Spectral gap of wires joined as a triangular prism

The wires are AB, AD, BE, CF, DE of length 1; AC, BC, DF, EF of length 2. The Hamiltonian is −d²/dx², with ψ continuous and outgoing slopes that add up to zero at each vertex, so λ₁ = 0. Bound the gap λ₂. How far does it rise when two vertices are merged?

Bounds are rounded outwards (lower ones down, upper ones up). Percentages and ratios come from the printed bounds.

No single cut disconnects the graph, so rearrangement compares it with a ring of the same length 13: λ₂ ≥ 4π²/169 ≥ 0.233.

From above, take ψ linear on each wire, with A = 4, B = 4, C = 5, D = −4, E = −4, F = −5.

wire | ℓ | ∫ψ′² | ∫ψ | ∫ψ²
AB | 1 | 0 | 4 | 16
AC | 2 | 1/2 | 9 | 122/3
AD | 1 | 64 | 0 | 16/3
BC | 2 | 1/2 | 9 | 122/3
BE | 1 | 64 | 0 | 16/3
CF | 1 | 100 | 0 | 25/3
DE | 1 | 0 | −4 | 16
DF | 2 | 1/2 | −9 | 122/3
EF | 2 | 1/2 | −9 | 122/3
all | 13 | 230 | 0 | 641/3

Its mean is zero, so λ₂ ≤ 230/(641/3) = 690/641 ≤ 1.077.

On all such functions, ∫ψ′² − 1.05∫ψ² has the diagonal (1.1, 1.1, 0.25, 1.1, 1.1, 0.25) and the off-diagonals −1.175 for ℓ = 1 and −0.85 for ℓ = 2. Of its pivots 1.10, −0.155, 19.5, 0.914, 0.293, 0.150, one is negative, so these functions' gap exceeds 1.05. The rest of a general ψ vanishes at the vertices, adds its energy without a cross term, and costs at least π²/4. By Cauchy–Schwarz, 1/λ₂ ≤ 1/1.05 + 4/π², so λ₂ ≥ 0.7365. Dividing the wires into equal elements, the same two arguments give:

length | nodes | lower | upper | width/upper | time
1 | 10 | 0.801 | 0.873 | 8.2% | 1 ms
1/2 | 23 | 0.812 | 0.830 | 2.2% | 1 ms
1/4 | 49 | 0.8149 | 0.8192 | 0.52% | 2 ms
1/8 | 101 | 0.8154 | 0.8166 | 0.15% | 6 ms

On a wire of length ℓ, a solution of energy k² is fixed by its end values, which allows an exact count. The number of levels below k² is Σ⌊kℓ/π⌋ plus the number of negative Gaussian pivots of the vertex matrix with diagonal Σ cot kℓ and off-diagonals −1/sin kℓ.

Here every kℓ is below π, so only the pivots count.

k | pivots, A to F | count
0.90313 | 1.34, 0.124, −33.0, 1.15, 0.525, 0.00022 | 1
0.90314 | 1.34, 0.124, −33.0, 1.15, 0.525, −7.4×10⁻⁵ | 2

The count alone gives 0.815643 ≤ λ₂ ≤ 0.815662, and its lower bound is 3.5 times the first one.

Merging is one constraint, so the new gap lies between λ₂ and λ₃. The same count gives λ₃ ≤ 1.032, and is repeated for eight of the 15 pairs, starting where the trial ψ differs most.

merged | trial ψ at its vertices | new λ₂ ≥ | new λ₂ ≤ | change of midpoint
C with F | 5, −5 | 1.0315 | 1.0316 | +26%
B with F | 4, −5 | 0.87729 | 0.87730 | +7.6%
C with E | 5, −4 | 0.87729 | 0.87730 | +7.6%
A with E | 4, −4 | 0.93498 | 0.93499 | +15%
B with E | 4, −4 | 1.0315 | 1.0316 | +26%
B with C | 4, 5 | 0.81697 | 0.81698 | +0.16%
E with F | −4, −5 | 0.81697 | 0.81698 | +0.16%
D with E | −4, −4 | 0.81565 | 0.81566 | unresolved

Among these, the largest rise is 26%, for C with F or B with E.